Overlapping pair projectors on an open ladder of three rungs

Each site has d states, and Pᵢⱼ projects two sites on the pair state (i,j) = Σₖ|kk⟩/√d. Enclose the lowest eigenvalue E₀ of
  (a) H = −P₁₂ − P₁₃ − P₂₄ − 3P₃₄ − P₃₅ − P₄₆ − P₅₆, with d = 3
  (b) H = −3P₁₂ − 2P₁₃ − 2P₂₄ − 2P₃₄ − 2P₃₅ − 2P₄₆ − 3P₅₆, with d = 3
  (c) H = −P₁₂ − 2P₁₃ − 2P₂₄ − 3P₃₄ − 2P₃₅ − 2P₄₆ − P₅₆, with d = 5

Bounds, including intermediate ones, are rounded outwards (lower ones down, upper ones up). Percentages come from the rounded numbers as printed.

(a) Giving each term its own lowest eigenvalue, E₀ ≥ −9. Two projectors that share a site obey PP′P = P/d², so their ranges overlap by 1/d. Divide each bond's coupling into weights w for its two ends. Around one site, Σ wP is then at most the top eigenvalue of the Gram matrix with diagonal w and other entries √(ww′)/d. That matrix is diagonal plus rank one, so a number λ, no less than any w, is at least that eigenvalue if Σ w/(dλ − (d − 1)w) ≤ 1. Split −H into the left sides of
  (1/2)P₁₂ ≤ 0.5
  (1/2)P₁₂ ≤ 0.5
  P₁₃ + (3/2)P₃₄ + (1/2)P₃₅ ≤ 1.84, as 1/3.52 + 1.5/2.52 + 0.5/4.52 ≤ 0.9900
  P₂₄ + (3/2)P₃₄ + (1/2)P₄₆ ≤ 1.84, as 1/3.52 + 1.5/2.52 + 0.5/4.52 ≤ 0.9900
  (1/2)P₃₅ + (1/2)P₅₆ ≤ 2/3, as 0.5/1 + 0.5/1 = 1
  (1/2)P₄₆ + (1/2)P₅₆ ≤ 2/3, as 0.5/1 + 0.5/1 = 1
So E₀ ≥ −451/75 ≥ −6.0134.

For an upper bound, take 3a + b + c with a = (1,2)(3,4)(5,6), b = (1,2)(3,5)(4,6), c = (1,3)(2,4)(5,6). Two such products, drawn together, form loops, and overlap by d^(loops − pairs). Pᵢⱼ multiplies that by 1 if i and j are an odd number of steps apart on a loop, by 1/d if an even number, and by 1/d² if on different loops. So
  ⟨a|H|a⟩ = −(5 + 4/9) = −49/9
  ⟨a|b⟩ = 1/3, ⟨a|H|b⟩ = −(1/3)(7 + 2/9) = −65/27
  ⟨a|c⟩ = 1/3, ⟨a|H|c⟩ = −(1/3)(7 + 2/9) = −65/27
  ⟨b|H|b⟩ = −(3 + 6/9) = −11/3
  ⟨b|c⟩ = 1/9, ⟨b|H|c⟩ = −(1/9)(9) = −1
  ⟨c|H|c⟩ = −(3 + 6/9) = −11/3
and ⟨H⟩ = [9·(−49/9) + 6·(−65/27) + 6·(−65/27) − 11/3 + 2·(−1) − 11/3]/[9 + 6·(1/3) + 6·(1/3) + 1 + 2·(1/9) + 1] = −785/137 ≤ −5.7299.

Hence −6.0134 ≤ E₀ ≤ −5.7299, a gap of 6.0% of the trial energy's depth below the spectrum's mean (at −1). Numerically (uncertified) E₀ ≈ −5.7456, so the lower bound has 94% of the slack.

(b) Term by term, E₀ ≥ −16. Split −H into the left sides of
  (3/2)P₁₂ + P₁₃ ≤ 1.73, as 1.5/2.19 + 1/3.19 ≤ 0.9985
  (3/2)P₁₂ + P₂₄ ≤ 1.73, as 1.5/2.19 + 1/3.19 ≤ 0.9985
  P₁₃ + P₃₄ + P₃₅ ≤ 5/3, as 1/3 + 1/3 + 1/3 = 1
  P₂₄ + P₃₄ + P₄₆ ≤ 5/3, as 1/3 + 1/3 + 1/3 = 1
  P₃₅ + (3/2)P₅₆ ≤ 1.73, as 1/3.19 + 1.5/2.19 ≤ 0.9985
  P₄₆ + (3/2)P₅₆ ≤ 1.73, as 1/3.19 + 1.5/2.19 ≤ 0.9985
So E₀ ≥ −769/75 ≥ −10.2534.

For an upper bound, take 2a + b + c with a = (1,2)(3,4)(5,6), b = (1,2)(3,5)(4,6), c = (1,3)(2,4)(5,6). So
  ⟨a|H|a⟩ = −(8 + 8/9) = −80/9
  ⟨a|b⟩ = 1/3, ⟨a|H|b⟩ = −(1/3)(12 + 4/9) = −112/27
  ⟨a|c⟩ = 1/3, ⟨a|H|c⟩ = −(1/3)(12 + 4/9) = −112/27
  ⟨b|H|b⟩ = −(7 + 9/9) = −8
  ⟨b|c⟩ = 1/9, ⟨b|H|c⟩ = −(1/9)(16) = −16/9
  ⟨c|H|c⟩ = −(7 + 9/9) = −8
and ⟨H⟩ = [4·(−80/9) + 4·(−112/27) + 4·(−112/27) − 8 + 2·(−16/9) − 8]/[4 + 4·(1/3) + 4·(1/3) + 1 + 2·(1/9) + 1] = −149/15 ≤ −9.9333.

Hence −10.2534 ≤ E₀ ≤ −9.9333, a gap of 3.9% of the trial energy's depth below the spectrum's mean (at −16/9). Numerically E₀ ≈ −10.0188, so the lower bound has 73% of the slack.

(c) Term by term, E₀ ≥ −13. Split −H into the left sides of
  (1/2)P₁₂ + (1/2)P₁₃ ≤ 0.6, as 0.5/1 + 0.5/1 = 1
  (1/2)P₁₂ + (1/2)P₂₄ ≤ 0.6, as 0.5/1 + 0.5/1 = 1
  (3/2)P₁₃ + (3/2)P₃₄ + (3/2)P₃₅ ≤ 2.1, as 1.5/4.5 + 1.5/4.5 + 1.5/4.5 = 1
  (3/2)P₂₄ + (3/2)P₃₄ + (3/2)P₄₆ ≤ 2.1, as 1.5/4.5 + 1.5/4.5 + 1.5/4.5 = 1
  (1/2)P₃₅ + (1/2)P₅₆ ≤ 0.6, as 0.5/1 + 0.5/1 = 1
  (1/2)P₄₆ + (1/2)P₅₆ ≤ 0.6, as 0.5/1 + 0.5/1 = 1
So E₀ ≥ −33/5 = −6.6.

For an upper bound, take a + b + c with a = (1,2)(3,4)(5,6), b = (1,2)(3,5)(4,6), c = (1,3)(2,4)(5,6). So
  ⟨a|H|a⟩ = −(5 + 8/25) = −133/25
  ⟨a|b⟩ = 1/5, ⟨a|H|b⟩ = −(1/5)(9 + 4/25) = −229/125
  ⟨a|c⟩ = 1/5, ⟨a|H|c⟩ = −(1/5)(9 + 4/25) = −229/125
  ⟨b|H|b⟩ = −(5 + 8/25) = −133/25
  ⟨b|c⟩ = 1/25, ⟨b|H|c⟩ = −(1/25)(13) = −13/25
  ⟨c|H|c⟩ = −(5 + 8/25) = −133/25
and ⟨H⟩ = [−133/25 + 2·(−229/125) + 2·(−229/125) − 133/25 + 2·(−13/25) − 133/25]/[1 + 2·(1/5) + 2·(1/5) + 1 + 2·(1/25) + 1] = −3041/485 ≤ −6.2701.

Hence −6.6 ≤ E₀ ≤ −6.2701, a gap of 5.7% of the trial energy's depth below the spectrum's mean (at −13/25).